The Ising ferromagnet in a field on a three-dimensional net with coordination 3, 4 and 7, from its Lee–Yang zeros

The infinite net has sites A, B and C in each cell (r₁,r₂,r₃). The bonds are A–A(0,0,1), A–B, A–B(−1,0,0), A–C, A–C(−1,0,0), A–C(0,−1,0), B–B(0,0,1) and their translates, where a bare letter means cell 0. Relative to all spins up, each bond of unlike spins has weight u = e^(−2βJ) = 2/3, and each down spin z = e^(−2βh) = 1/2. Bound p = lim (ln Z)/N per site.

Bounds are rounded outwards (lower ones down, upper ones up), and the table's gaps come from the printed numbers.

By Lee and Yang all zeros lie at z = e^(iθ), so p is the mean of g(x) = ½ ln(1/4 + (1/2)x) over x = 2 − 2cos θ in [0, 4], and g's derivatives alternate in sign. The cluster expansion p = Σ bₖzᵏ gives cₖ = ⟨cos kθ⟩ = −k bₖ, and then ⟨x⟩ = 2 − 2c₁, ⟨x²⟩ = 6 − 8c₁ + 2c₂, and so on.

A cell has one site of coordination 3, one site of coordination 4 and one site of coordination 7, seven bonds, no triangles and three four-rings. Expanding the density of down spins on Weitz's tree of self-avoiding walks gives, per cell of three sites:
3b₁ = u³ + u⁴ + u⁷, so c₁ ≈ −0.1841
3b₂ = (1/2)u⁶ + (3/2)u⁸ + 2u⁹ − 3u¹⁰ − 2u¹¹ + u¹² − (3/2)u¹⁴, so c₂ ≈ −0.05458
3b₃ = u⁸ + (10/3)u⁹ + 2u¹⁰ − 4u¹¹ − (26/3)u¹² + 3u¹³ + 11u¹⁴ − 14u¹⁵ − 12u¹⁶ + 13u¹⁷ + 7u¹⁸ − 4u¹⁹ + (10/3)u²¹, so c₃ ≈ −0.06702
3b₄ = 2u¹⁰ + 6u¹¹ − (7/4)u¹² − 13u¹³ + 11u¹⁴ + 24u¹⁵ − (193/4)u¹⁶ − 84u¹⁷ + 57u¹⁸ + 130u¹⁹ − (107/2)u²⁰ − 97u²¹ + 83u²² + 60u²³ − (113/2)u²⁴ − 26u²⁵ + 15u²⁶ − (35/4)u²⁸, so c₄ ≈ −0.04208
3b₅ = 3u¹² + 12u¹³ + 2u¹⁴ + (46/5)u¹⁵ + 43u¹⁶ − 131u¹⁷ − 299u¹⁸ + 185u¹⁹ + (3121/5)u²⁰ − 210u²¹ − 885u²² + 451u²³ + 1209u²⁴ − 538u²⁵ − 1154u²⁶ + 451u²⁷ + 642u²⁸ − 441u²⁹ − 284u³⁰ + 243u³¹ + 99u³² − 56u³³ + (126/5)u³⁵, so c₅ ≈ −0.04231
The next cₖ are about −0.0332, −0.0284, −0.0234.

For k = 0, 1, …, the moments mₖ = ⟨xᵏ⟩ begin 1, 15538/6561, then about 7.36379, 25.0026, 88.5529, 321.505. The means of (4 − x)xᵏ begin 10706/6561, then about 2.10916, 4.45252, 11.4576, 32.7065. These means, and the rules and series below, use the unrounded cₖ.

A Gauss, Radau or Lobatto rule replaces the spectrum by a few weighted nodes with the same moments up to order K, fixing none, one or both ends of x's range as nodes. The others are the roots of a polynomial that is orthogonal under the weight which vanishes at those ends. The rule integrates a Hermite interpolant of g, whose remainder has one sign, so rules with a node at 0 give lower bounds and the others upper bounds.
K = 1: Lobatto gives 0.4079 g(0) + 0.5921 g(4) ≈ −0.283 + 0.240, so p ≥ −0.043.
   Gauss gives g(2.368), so p ≤ 0.181.
K = 2: Radau gives 0.2384 g(0) + 0.7616 g(3.109) ≈ −0.1652 + 0.2248, so p ≥ 0.059.
   Radau gives 0.60270 g(1.2926) + 0.3973 g(4) ≈ −0.0330 + 0.1611, so p ≤ 0.129.
K = 3: Lobatto gives 0.15816 g(0) + 0.5289 g(2.111) + 0.3129 g(4) ≈ −0.1096 + 0.0705 + 0.1269, so p ≥ 0.087.
   Gauss, from the roots of x² − 4.309x + 2.841, gives 0.4204 g(0.8125) + 0.57962 g(3.4965) ≈ −0.0885 + 0.2006, so p ≤ 0.113.
K = 4: Radau, from the roots of x² − 5.134x + 5.405, gives 0.1131 g(0) + 0.4013 g(1.479) + 0.4856 g(3.655) ≈ −0.0784 − 0.0021 + 0.1775, so p ≥ 0.0970.
   Radau, from the roots of x² − 3.30328x + 1.54104, gives 0.31555 g(0.56220) + 0.4345 g(2.741) + 0.24998 g(4) ≈ −0.09984 + 0.10487 + 0.10136, so p ≤ 0.1064.

Gaps are relative to the last row's midpoint, p ≈ 0.103.
K | p ≥ | p ≤ | gap/p
5 | 0.1004 | 0.1043 | 3.8%
6 | 0.1017 | 0.1034 | 1.7%
7 | 0.10232 | 0.10300 | 0.66%
8 | 0.10255 | 0.10285 | 0.29%
These rules and 8 exact moments took 2 s. Up to K = 1 the lower rules don't beat the trivial p ≥ 0. The cluster expansion begins with about 0.09206 + 0.006823 + 0.002792 + 0.0006575 ≈ 0.1023. Over a range of z, K = 8 gives:
z | p ≥ | p ≤
1/10 | 0.018708 | 0.018709
1/4 | 0.048134 | 0.048136
1/2 | 0.10255 | 0.10285
3/4 | 0.1642 | 0.1730
9/10 | 0.191 | 0.231

The magnetization is M = ⟨(3/4)/(1/4 + (1/2)x)⟩. That function's derivatives have the opposite signs, so the K = 8 rules swap sides and give 0.7602 ≤ M ≤ 0.7653. Using only |cₖ| ≤ 1 beyond order 8 would leave a gap of 0.00079 in p, 2.6 times the one in the row K = 8.